A quantum dot of 14 unit cubes in three layers

Layer 1:
· · · ·
A · · ·
B · · ·

Layer 2:
· C · ·
· D E F
G H I ·

Layer 3:
· J · ·
· K L ·
M N · ·

Layers are stacked along z, with x to the right and y up the page. Bound the lowest eigenvalue λ of the continuum −∇² in the union of A to N, with ψ = 0 on its surface. Where is the coarse lower bound's slack?

Bounds are rounded outwards (lower ones down, upper ones up). Gaps come from the printed bounds.

Enlarging the dot lowers λ, so the enclosing 4×3×3 box gives λ ≥ π²(1/16 + 1/9 + 1/9) ≥ 2.810. The ball of the same volume 14, with a radius just under 1.4952, lies lower too (Faber–Krahn), so λ ≥ π²/1.4952² ≥ 4.414. Along a wall-to-wall chord of length ℓ, the kinetic energy is at least π²/ℓ² per unit probability. Summed over the axis-parallel chords through a point, 1/ℓ² is 1/9 + 1/9 + 1/4 = 17/36 in D and H; 1/9 + 1/4 + 1/4 = 11/18 in E, K and N; 1/9 + 1/9 + 1 = 11/9 in G; 1/9 + 1/4 + 1 = 49/36 in B, C, I, J and M; 1/4 + 1/4 + 1 = 3/2 in L; 1/9 + 1 + 1 = 19/9 in F; and no less in A. So λ ≥ 17π²/36 ≥ 4.660.

A plane section, which costs at least its own lowest level (certified separately), can replace two of the chords. Each cube then pays for its section and for the chord normal to it.

normal | sections and their lower bounds | a cheapest cube | λ ≥
x | CDHJKN 3.56; ABGM 9.35; EIL 9.58; F 19.73 | D: 3.56 + π²/9 | 4.65
y | BGHIMN 4.47; DEFKL 4.69; CJ 12.33; A 19.73 | H: 4.47 + π²/9 | 5.56
z | CDEFGHI 4.29; JKLMN 7.68; AB 12.33 | G: 4.29 + π²/9 | 5.38

The inscribed 1×3×2 box CDHJKN gives λ ≤ 49π²/36 ≤ 13.44. A better trial state mixes the normalized ground states of four boxes, each extended by zero: u₁ on CDHJKN (1×3×2, level 13.44), u₂ on DEHI (2×2×1, level 14.81), u₃ on DEKL (2×1×2, level 14.81) and u₄ on GHMN (2×1×2, level 14.81). Where they overlap, (∫uᵢuⱼ, ∫∇uᵢ·∇uⱼ) is (0.291, 1.77) for u₁u₂; (0.429, 2.60) for u₁u₃; (0.214, 1.30) for u₁u₄; (0.360, 2.67) for u₂u₃; (0.114, 0.283) for u₂u₄. These are rounded to the safe side, and ψ = 10u₁ + 6u₂ + 7u₃ + 4u₄ has ∫ψ² ≥ 348.812 and ∫|∇ψ|² ≤ 3758.074, so λ ≤ 10.78.

Hersch's method gives each shared face its own number p, and adds p∫ψ² over that face to the energy on one side and −p∫ψ² on the other, which changes nothing in total. Each cube then separates into intervals with these Robin coefficients at their ends (∞ at walls), and λ is at least the lowest cube's level. The table gives each interval's two coefficients and its ground state, with rounded constants and coordinates measured within the cube, and adds up the exact levels, each rounded down.

cube | x ends: ground state | y | z | level ≥
A | (∞, ∞): sin(πx) | (−3.4, ∞): sinh(3.39(1−y)) | (∞, ∞): sin(πz) | 9.86 − 11.51 + 9.86 = 8.21
B | (∞, ∞): sin(πx) | (∞, 3.4): sin(2.51y) | (∞, −2.8): sinh(2.78z) | 9.86 + 6.28 − 7.72 = 8.42
C | (∞, ∞): sin(πx) | (−2.1, ∞): sinh(2.03(1−y)) | (∞, 0.1): sin(1.63z) | 9.86 − 4.12 + 2.66 = 8.40
D | (∞, 1): sin(2.03x) | (0, 2.1): cos(1.09y) | (∞, 0.2): sin(1.69z) | 4.11 + 1.19 + 2.85 = 8.15
E | (−1, 3.4): sinh(0.751(1−x) + 0.22) | (1.4, ∞): sin(2.15(1−y)) | (∞, 1): sin(2.03z) | −0.57 + 4.61 + 4.11 = 8.15
F | (−3.4, ∞): sinh(3.39(1−x)) | (∞, ∞): sin(πy) | (∞, ∞): sin(πz) | −11.51 + 9.86 + 9.86 = 8.21
G | (∞, −1.7): sinh(1.55x) | (∞, ∞): sin(πy) | (2.8, −0.2): sin(1.03z + 0.35) | −2.42 + 9.86 + 1.05 = 8.49
H | (1.7, 1.1): cos(1.49x − 0.85) | (∞, 0): sin(πy/2) | (∞, 0.6): sin(1.88z) | 2.21 + 2.46 + 3.53 = 8.20
I | (−1.1, ∞): sinh(0.553(1−x)) | (∞, −1.4): sinh(1.14y) | (∞, ∞): sin(πz) | −0.31 − 1.31 + 9.86 = 8.24
J | (∞, ∞): sin(πx) | (−2, ∞): sinh(1.92(1−y)) | (−0.1, ∞): sin(1.50(1−z)) | 9.86 − 3.67 + 2.26 = 8.45
K | (∞, 1.5): sin(2.17x) | (0.3, 2): sin(1.25(1−y) + 0.56) | (−0.2, ∞): sin(1.43(1−z)) | 4.72 + 1.55 + 2.05 = 8.32
L | (−1.5, ∞): sinh(1.29(1−x)) | (∞, ∞): sin(πy) | (−1, ∞): (1−z) | −1.66 + 9.86 = 8.20
M | (∞, −2.1): sinh(2.03x) | (∞, ∞): sin(πy) | (0.2, ∞): sin(1.69(1−z)) | −4.12 + 9.86 + 2.85 = 8.59
N | (2.1, ∞): sin(2.31(1−x)) | (∞, −0.3): sin(1.35y) | (−0.6, ∞): sin(1.05(1−z)) | 5.33 + 1.82 + 1.10 = 8.25

Hence λ ≥ 8.15, set by D and E, which beats the planes' 5.56. Subdividing tightens this. Each row below uses the optimal p on its grid for the lower bound, and Rayleigh–Ritz with piecewise triquadratic functions for the upper one. Graded parts grow as 1:3:5 from both ends.

parts per side | numbers p | functions | lower | upper | gap/upper | time
1 | 18 | 37 | 8.24 | 9.63 | 14% | 9 ms
2 equal | 240 | 555 | 8.58 | 9.41 | 8.8% | 40 ms
4 equal | 2304 | 5719 | 8.91 | 9.33 | 4.5% | 0.5 s
4 graded | 2304 | 5719 | 9.01 | 9.30 | 3.1% | 0.5 s
6 graded | 8208 | 20867 | 9.13 | 9.28 | 1.6% | 3.4 s

With undivided cubes, the best p makes all 14 levels equal, and their Lagrange multipliers act as probabilities. On the best trial state the 14 inequalities have a total slack of 9.28 − 8.24 ≈ 1.0. The shares, uncertified, are:

cube | multiplier | trial probability | slack
D | 23.6% | 28.4% | 15.7%
K | 19.1% | 19.8% | 20.5%
H | 16.9% | 16.4% | 22.0%
E | 12.7% | 12.1% | 13.1%
N | 10.3% | 8.6% | 15.2%
L | 5.8% | 5.0% | 3.8%
I | 4.2% | 3.6% | 4.0%
C | 1.6% | 1.9% | 1.3%
J | 1.5% | 1.7% | 1.1%
G | 2.1% | 1.4% | 1.9%
M | 1.9% | 1.0% | 1.1%
the other three together | 0.3% | 0.1% | 0.3%